Free energy of the spin-½ transverse-field Ising antiferromagnet on the stacked Lieb lattice with two types of bond at T = 3/2

The infinite stacked Lieb lattice has sites A, B and C in each cell (x,y,z). With a bare letter meaning cell 0, the bonds of type 1 are the translates of A–B, A–B(−1,0,0), A–C, A–C(0,−1,0), B–B(0,0,1) and C–C(0,0,1); those of type 2 are the translates of A–A(0,0,1). Each site has Pauli matrices X, Y, Z, and H is the sum of XᵢXⱼ over bonds of type 1, (1/4) XᵢXⱼ over bonds of type 2 and −(1/2) Zᵢ over sites. Bound f = −T ln tr e^(−H/T) per site.

Bounds are rounded outwards (lower ones down, upper ones up). Gaps and their scale Δ come from the printed numbers, and Δ is rounded up.

Cover the lattice with copies of a tile of N sites. The product of their Gibbs states gives Nf ≤ −T ln tr e^(−H_tile/T) + ⟨cut bonds⟩ (Gibbs–Bogoliubov). For a lower bound, put bonds related by H's symmetries in one class, and divide each coupling in the tile by the share of its class that the tiles keep. H is then the mean of that tiling's symmetric images, and as f is concave in H, Nf is at least the scaled tile's free energy.

The tile 1 = A, 2 = B, 3 = C has these levels.
even number of ↓: on ↑↑↑, ↑↓↓, ↓↑↓, ↓↓↑, [−3/2, 0, 1, 1; 0, 1/2, 1, 1; 1, 1, 1/2, 0; 1, 1, 0, 1/2] gives −2.403, −0.306, 1/2, 2.209
odd number of ↓: on ↑↑↓, ↑↓↑, ↓↑↑, ↓↓↓, [−1/2, 0, 1, 1; 0, −1/2, 1, 1; 1, 1, −1/2, 0; 1, 1, 0, 3/2] gives −2.209, −1/2, 0.306, 2.403
With them unrounded, the trace is e^(1.60) + e^(1.47) + e^(1/3) + e^(0.20) + e^(−0.20) + … ≈ 13.91, and the cut bonds average zero, so f ≤ −1.3163. It lacks a class of bond, and so gives no lower bound.

These are the bounds from the tiles found to keep the most squared coupling, with times that leave out that search.
N | bonds kept | f ≥ | f ≤ | time
3 | 2 of 7 | – | −1.3163 | <0.01 s
6 | 7 of 14 | −2.3005 | −1.4398 | 0.02 s
9 | 12 of 21 | −2.2480 | −1.4844 | 0.1 s

Now order the sites by z, then y, then x, then letter. Give each a shield, a few earlier sites, and let h be its bonds to earlier sites plus its field. By strong subadditivity, f is at least the mean over sites of ⟨h⟩ − T[S(site and shield) − S(shield)]. Each term alone is at least −T ln λmax(R), where R is e^(−h/T) traced over the site.
A has the earlier neighbours B(−1,0,0), C(0,−1,0), A(0,0,−1), and R has eigenvalues 2.141 (×4), 3.662 (×2), 4.864 (×2). Its shield then grows by C(0,0,−1).
B has the earlier neighbours A, B(0,0,−1), and R has eigenvalues 2.112 (×2), 4.206 (×2). Its shield then grows by C(1,−1,0), A(1,0,−1).
C has the earlier neighbours A, C(0,0,−1), and R has eigenvalues 2.112 (×2), 4.206 (×2). Its shield then grows by A(0,1,−1), B(0,1,−1).
So −(1/2) ln(4.864 × 4.206 × 4.206) gives f ≥ −2.23. The Markov entropy decomposition instead minimizes that mean over density matrices that agree wherever their images under H's symmetries overlap, with shields grown to k sites. Its gap to the best tiling's f ≤ −1.4844 is given relative to Δ = 1.09, the most that the best lower bound lets f lie below −T ln 2.
k | unknown averages | f ≥ | gap/Δ | time
2 | 56 | −2.2043 | 66% | 0.2 s
3 | 129 | −2.1411 | 60% | 0.3 s
4 | 586 | −2.1286 | 59% | 2 s

These are some uncertified averages in the density matrices that attain those bounds, with a dash where none of them holds the sites.
average | k = 2 | k = 3 | k = 4
⟨XX⟩ on A, B | −0.869 | −0.933 | −0.948
⟨XX⟩ on B, B(0,0,1) | −0.868 | −0.906 | −0.933
⟨XX⟩ on A, A(0,0,1) | −0.870 | −0.912 | −0.933
⟨Z⟩ on A | 0.115 | 0.116 | 0.115
⟨Z⟩ on B | 0.126 | 0.132 | 0.130
⟨XX⟩ on B(−1,0,0), C(0,−1,0) | 0.984 | 0.933 | 0.939
⟨XX⟩ on B(−1,0,0), A(0,0,−1) | 0.985 | 0.933 | 0.943
⟨XX⟩ on A, C(1,−1,0) | – | −0.981 | −0.962
⟨XX⟩ on B(0,0,−1), C(1,−1,0) | – | −0.937 | −0.935

With translations as the only lattice symmetry, k = 3 gives −2.1758. For comparison, the high-temperature series −T ln 2 − (109/96)T⁻¹ + (65/9216)T⁻³ is no bound. It is set beside the bounds on f here.
T | k = 3 ≥ | tiles ≤ | series
6 | −4.385 | −4.273 | −4.348
3 | −2.604 | −2.306 | −2.458
3/2 | −2.142 | −1.484 | −1.795
3/4 | −2.114 | −1.284 | −2.017
3/8 | −2.114 | −1.250 | −3.154